A one-dimensional cluster ABC with contact forces

The real line holds one particle A of mass 2, one particle B of mass 3 and one particle C of mass 2. H = Σpᵢ²/2mᵢ + Σgᵢⱼδ(xᵢ − xⱼ) over three pairs (ħ = 1), where g(AB) = 1, g(AC) = −2 and g(BC) = −2. Is ABC stable, and where is the bottom E of its spectrum?

Decimal bounds, including those on the margin of stability, are rounded outwards (lower ones down, upper ones up). Percentages come from the printed bounds.

A pair of reduced mass μ has the cusp exp(−κ|x|), with κ = −μg: κ(AB) = −1 × 6/5 = −6/5, κ(AC) = 2 × 1 = 2 and κ(BC) = 2 × 6/5 = 12/5. So AC is bound at −½ × 2 × 2 = −2 and BC is bound at −½ × 12/5 × 2 = −12/5.

Hall–Post: the internal kinetic energy is the sum of the pairs' relative ones with weights (mᵢ + mⱼ)/7, and each weight divides that pair's energy. Dropping the AB repulsion leaves E ≥ −2/(4/7) − (12/5)/(5/7) = −343/50 = −6.8600.

Barta: E is at least the least Hψ/ψ of any positive ψ. The product ψ of the three cusps cancels every δ, and decays in each gap at the rate a = Σκ of the pairs spanning it. With vᵢ = −∂ᵢ ln ψ/mᵢ, the three orderings up to reflection have
ordering | a | v | Hψ/ψ = −Σ½mv² | probability
ABC | 4/5, 22/5 | −2/5, −6/5, 11/5 | −4/25 − 54/25 − 121/25 = −179/25 | 3/16
ACB | 4/5, 6/5 | −2/5, −1/5, 2/5 | −4/25 − 1/25 − 6/25 = −11/25 | 11/16
BAC | 6/5, 22/5 | −2/5, −8/5, 11/5 | −6/25 − 64/25 − 121/25 = −191/25 | 1/8
The least value, in BAC, proves E ≥ −191/25 = −7.6400. The probabilities go as 1/Πa, and averaging gives E ≤ −13/5 = −2.6000.

The v need not be a gradient. Squaring ∂ᵢ + mᵢvᵢ proves E ≥ −max Σ½mv² whenever the separation speeds of two neighbours, before and after their exchange, add up to at least −2g: −2 for AB, 4 for AC and 4 for BC. The optimum rounds to this, with v reversed and negated in mirror images.
ordering | v | Σ½mv²
ABC | −0.17, −0.97, 1.62 | 4.06465
ACB | −1.43, −0.27, 1.14 | 4.0672
BAC | −0.13, −1.33, 1.51 | 4.07435
In ABC, for instance, AB has −0.8 − 1.2 = −2 with BAC and BC has 2.59 + 1.41 = 4 with ACB. Hence E ≥ −4.07435.

For an upper bound, let the rate in a gap depend freely on the two groups that it separates: a = 1.7 for A–BC, 2.2 for B–AC and 3.9 for C–AB.
ordering | probability | v | Σ½mv² | contacts Σga
ABC | 0.2821 | −0.85, −11/15, 1.95 | 5.332 | 1.7 − 7.8 = −6.1
ACB | 0.5000 | −0.85, −0.25, 11/15 | 1.592 | −3.4 − 4.4 = −7.8
BAC | 0.2179 | −11/15, −0.85, 1.95 | 5.332 | 2.2 − 7.8 = −5.6
The unrounded entries give E ≤ −3.3793, and sums of 3, 8 and 24 such functions give −3.4748, −3.5458 and −3.5600 (0.63 s).

Against E ≤ −3.5600, relative gaps are 93% for Hall–Post, 115% for Barta and 14% for the unrounded v, whose bound is −4.0686 (9 ms). Dropping the AB repulsion lowers that to −4.789. Uncertified, the optimum's multipliers (and the trial state) give probability 0.333 (0.453) to ACB, 0.351 (0.307) to ABC and 0.316 (0.240) to BAC, while ⟨δ⟩ is 0.24 (0.80) for AB, 1.91 (1.75) for AC and 2.27 (2.21) for BC.

Thresholds are −12/5 for A + BC, −2 for B + AC and 0 for C + AB. So ABC is stable, by at least 1.1600 and at most 1.6686, against A + BC.